Casimir inequalities for a spin-½ Heisenberg strip with three sites, one triangle and one pentagon per cell

Each cell n ∈ ℤ has spins aₙ, bₙ and cₙ of length ½ (ħ = 1), and

H = Σₙ [aₙ·bₙ + bₙ·aₙ₊₁ + aₙ·cₙ + cₙ·aₙ₊₂ + bₙ·bₙ₊₁].

Bound the ground-state energy per cell, e, in exact rationals by adding angular momenta.

Bounds and percentage ranges are rounded outwards (lower ends down, upper ends up), but a fraction's decimal after ≈ is rounded to the nearest. The gap and percentages come from the printed bounds.

Averaged over n, let x = ⟨aₙ·bₙ + bₙ·aₙ₊₁⟩/2, y = ⟨aₙ·cₙ + cₙ·aₙ₊₂⟩/2 and z = ⟨bₙ·bₙ₊₁⟩, so that e = 2x + 2y + z. A block here is two groups of spins, with one coupling inside each and one between them. The pairs in a group of total length A add up to [A(A + 1) − Σs(s + 1)]/2, and groups of lengths A ≥ B have a scalar product in [−B(A + 1), AB]. A block's lowest level, averaged over its images under the lattice's symmetries, is a linear inequality on the means, and a linear program combines these.

Single bonds give x ≥ −3/4, y ≥ −3/4 and z ≥ −3/4, so e ≥ −3/2 − 3/2 − 3/4 = −15/4 = −3.75.

Blocks of three spins:
- (b₁ + a₂ + b₂)² ≥ 3/4 (spin ½ or more) puts its three pairs' sum at or above (3/4 − 3×3/4)/2, so 2x + z ≥ −3/4 (the last optimum had −9/4).
- c₁·(a₁ + a₃) ≥ −½×(1 + 1), so y ≥ −1/2 (was −3/4).
Then e = (2x + z) + 2y ≥ −3/4 − 1 = −7/4 = −1.75. An optimal point is x = −1/8, y = −1/2, z = −1/2. Such blocks of four, five or six gain nothing in x, y and z alone.

Bring in the uncoupled p = ⟨bₙ·cₙ + cₙ·bₙ₊₁⟩/2, q = ⟨bₙ·cₙ₊₁ + cₙ·bₙ₊₂⟩/2 and r = ⟨cₙ·cₙ₊₂⟩, which must cancel in the end:
- With c₁ + b₂ + b₃ + c₃ of length 0, 1 or 2, 4 a₃·(c₁ + b₂ + b₃ + c₃) + c₁·b₂ + c₁·b₃ + c₁·c₃ + b₂·b₃ + b₂·c₃ + b₃·c₃ is at least 0 − 3/2 = −3/2, −4 − 1/2 = −9/2 or −6 + 3/2 = −9/2, so 8x + 8y + z + 2p + 2q + r ≥ −9/2.
- b₂·(b₁ + b₃) ≥ −½×(1 + 1), so z ≥ −1/2.
- With b₁ + b₂ of length 0 or 1, −2 c₂·(b₁ + b₂) + b₁·b₂ is at least 0 − 3/4 = −3/4 or −1 + 1/4 = −3/4, so z − 2p − 2q ≥ −3/4.
- c₁·c₃ ≤ ½×½, so r ≤ 1/4.
Then e = (1/4)(8x + 8y + z + 2p + 2q + r) + (1/2)z + (1/4)(z − 2p − 2q) − (1/4)r ≥ −9/8 − 1/4 − 3/16 − 1/16 = −13/8 = −1.625. An optimal point is x = −1/8, y = −7/16, z = −1/2, p = 1/16, q = 1/16, r = 1/4.

All two-group blocks of up to six among nine consecutive spins (ordered a₁, b₁, c₁, a₂, …), with 16 unknowns, stay at −13/8. The uncoupled p, q and r were picked with hindsight, by trying subsets of the means in this program's certificate.

From above, take products of blocks in which two groups at full length are coupled to their least total spin. The projection theorem gives the moments, and a bond between blocks has their product. Periods of 1, 2 and 3 cells were searched.
- Single spins, repeated every cell: point a₁ up and b₁, c₁ down. Then x = −1/4, y = −1/4 and z = 1/4, so e ≤ −3/4 = −0.75.
- Pairs, repeated every two cells: couple a₁ with c₁ to a singlet, so that ⟨a₁·c₁⟩ = −3/4; likewise b₁ with b₂; likewise a₂ with c₂. Then x = 0, y = (−2×3/4 + 2×0)/4 = −3/8 and z = (−3/4 + 0)/2 = −3/8, so e ≤ −9/8 = −1.125.
- Up to five spins, repeated every three cells: couple b₁ + b₃ (spin 1) with b₂ to total spin ½, pointing down, so that, for example, ⟨b₁·b₂⟩ = −1/2, ⟨bᶻ₁⟩ = −1/3 and ⟨bᶻ₂⟩ = 1/6; likewise c₁ + c₃ with a₃, pointing down; likewise a₂ + a₄ with c₂, pointing up. Then x = (−3×1/9 + 1/18 − 1/18 + 1/36)/6 = −11/216, y = (−2×1/9 − 4×1/2)/6 = −10/27 and z = (−2×1/2 + 1/9)/3 = −8/27, so e ≤ −41/36 ≈ −1.1389.

Numerically, weighted clusters of 13 spins certify e ≥ −1.488 (1 s for the best cluster tried), and a matrix-product state of bond dimension 32 certifies e ≤ −1.407 (1 s). The gap between the rational bounds −13/8 and −41/36 is 0.486, about 35% of |e| ≈ 1.407. By the numerical bounds, the rational lower bound's own error is 28 to 45% of that gap.

The matrix-product state has x = −0.114, y = −0.414, z = −0.352, p = 0.039, q = 0.069 and r = 0.182 (uncertified). Its excess over −13/8, which includes its own error, is the sum of each inequality's slack times its multiplier:

inequality | slack | multiplier | product
8x + 8y + z + 2p + 2q + r ≥ −9/2 | 0.322 | 1/4 | 0.081
z ≥ −1/2 | 0.148 | 1/2 | 0.074
z − 2p − 2q ≥ −3/4 | 0.182 | 1/4 | 0.046
r ≤ 1/4 | 0.068 | 1/4 | 0.017

These products, from the rounded means, add up to 0.218.

With coupling J on the z bonds, e = 2x + 2y + Jz. Keep to coupled pairs. Other blocks then matter too:
- a₃·(c₁ + b₂ + b₃ + c₃) ≥ −½×(2 + 1), so x + y ≥ −3/4.
- a₃·(c₁ + b₂ + c₃) ≥ −½×(3/2 + 1), so x + 2y ≥ −5/4.

J | optimal x, y, z | e ≥
0 to 1 | −1/4, −1/2, −1/4 | −3/2 − (1/4)J
1 to 4 | −1/8, −1/2, −1/2 | −5/4 − (1/2)J